Density-matrix conditions for the heptatrienyl radical in the Hubbard model

The molecule is C₇H₉, with the SMILES [CH2]C=CC=CC=C. Its seven carbons, numbered in that order, have one π orbital each, and the six bonds are 1–2–…–7. The Hamiltonian is H = −t Σ hᵢⱼ + U Σ nᵢ↑nᵢ↓, where hᵢⱼ = Σσ (c†ᵢσ cⱼσ + h.c.) hops along a bond. Here t = 1 and U = 8, so energies are in units of t.

We bound E₀, the lowest energy of this finite lattice model with seven π electrons and any spin, by minimizing ⟨H⟩ under conditions that every two-electron density matrix obeys. The dual solutions are verified in interval arithmetic.

Bounds are rounded outwards (lower ones down, upper ones up, after a tiny safety margin that can shift even round values). Gaps, gains and their percentages come from the printed numbers.

The Hückel levels are ±1.848, ±1.414, ±0.765 and 0, so seven free electrons leave an open shell, with one in the orbital at 0. The best determinant found gives E₀ ≤ −1.480 and a Lanczos vector of spin 1/2 over 1225 determinants gives E₀ ≤ −2.048, a correlation energy of 0.568.

Averaged over spin rotations and the symmetry (1↔7, 2↔6, 3↔5), the one- and two-electron density matrices have 353 distinct entries, which fix ⟨H⟩ and are tied by ⟨Σnᵢ⟩ = 7 and ⟨c†c(Σnᵢ − 7)⟩ = 0. Condition D asks for ⟨A†A⟩ ≥ 0 for every combination A of products cc, which gives blocks of 28 singlet and 21 triplet pairs. Alone, it lets all 21 electron pairs take the ground state of two electrons with the one-body terms divided by 6. That energy is at least −0.5459 for a singlet and −0.5437 for a triplet, so E₀ ≥ 21×(−0.5459) = −11.4639. This puts 5.16 electrons in one orbital.

Q does the same for c†c†, and G for c†c less a constant, with 49 charge and 49 spin operators. T1 and T2 ask for ⟨A†A + AA†⟩ ≥ 0 with A made of ccc or of c†cc, in which three-electron terms cancel; T2 has 343 spin-½ and 147 spin-3/2 operators. Symmetry splits the blocks further.

conditions | largest block | seconds | E₀ ≥ | gap/correlation energy
DQ | 16 | 0.2 | −3.909 | 328%
DG | 25 | 0.6 | −2.379 | 58%
DQG | 25 | 0.8 | −2.353 | 54%
DQG + T1 | 56 | 1.7 | −2.127 | 14%
DQG + T2 terms within a bond | 25 | 0.8 | −2.296 | 44%
DQG + T2 terms on any two atoms | 67 | 1.3 | −2.115 | 12%
DQG + T1 + T2 | 172 | 11 | −2.080 | 5.6%
DQG at Sᶻ = ½, without the spin average | 49 | 5.4 | −2.271 | 39%

The optima found violate the missing conditions by these lowest eigenvalues, for A with a unit vector of coefficients over distinct products of spin orbitals.

optimum | Q (singlet, triplet) | G (charge, spin) | T1 (spin ½, 3/2) | T2 (spin ½, 3/2)
D | −2.4, −2.4 | −6.8, −13 | −2.5, −2.5 | −13, −13
DQ | imposed | −0.64, −0.65 | −0.21, −0.19 | −0.73, −0.78
DG | −0.036, −0.011 | imposed | −0.11, −0.066 | −0.15, −0.11
DQG | imposed | imposed | −0.091, −0.044 | −0.13, −0.11
DQG + T1 | imposed | imposed | imposed | −0.031, −0.040

A most violated T2 operator at the DQG optimum has 3%, 84% and 13% of its weight on one, two and three atoms. Of the 0.273 that T1 and T2 gain together, T1 alone brings 83% and T2 within bonds 21%. Taking one block out of DQG lowers its unrounded bound by 0.208 for G's spin block, 0.077 for G's charge block, 0.024 for D's singlets and 0.024 for Q's singlets, and by under 0.001 for D's triplets or Q's triplets. Some of the uncertified optimal moments compare with the symmetry-averaged trial state's as follows.

moment | DQ | DQG | all five | trial state
⟨n₁↑n₁↓⟩ | 0.026 | 0.022 | 0.023 | 0.023
⟨n₂↑n₂↓⟩ | 0.034 | 0.038 | 0.039 | 0.038
⟨n₃↑n₃↓⟩ | 0.029 | 0.037 | 0.036 | 0.035
⟨n₄↑n₄↓⟩ | 0.035 | 0.039 | 0.038 | 0.038
⟨h₁₂⟩ | 1.192 | 0.744 | 0.759 | 0.770
⟨h₂₃⟩ | 0.698 | 0.663 | 0.563 | 0.533
⟨h₃₄⟩ | 0.918 | 0.701 | 0.654 | 0.638
⟨S₁·S₂⟩ | −1.361 | −0.554 | −0.551 | −0.566
⟨S₂·S₃⟩ | −0.605 | −0.419 | −0.327 | −0.308
⟨S₃·S₄⟩ | −0.908 | −0.467 | −0.418 | −0.417
natural occupation 3 | 1.643 | 1.353 | 1.340 | 1.337
natural occupation 4 | 1.000 | 1.000 | 1.000 | 1.000
natural occupation 5 | 0.357 | 0.646 | 0.660 | 0.663

As U varies, the first three rungs give these lower bounds.

U | best determinant | trial spin | E₀ ≤ | DQ | DG | DQG | last gap/correlation energy
−4 | −15.660 | 1/2 | −16.705 | −84.001 | −17.870 | −17.827 | 107%
1 | −6.383 | 1/2 | −6.512 | −6.844 | −6.563 | −6.553 | 32%
2 | −4.819 | 1/2 | −5.267 | −6.079 | −5.417 | −5.393 | 28%
4 | −2.841 | 1/2 | −3.583 | −5.069 | −3.881 | −3.844 | 35%
8 | −1.480 | 1/2 | −2.048 | −3.909 | −2.379 | −2.353 | 54%
16 | −0.747 | 1/2 | −1.067 | −2.758 | −1.309 | −1.299 | 73%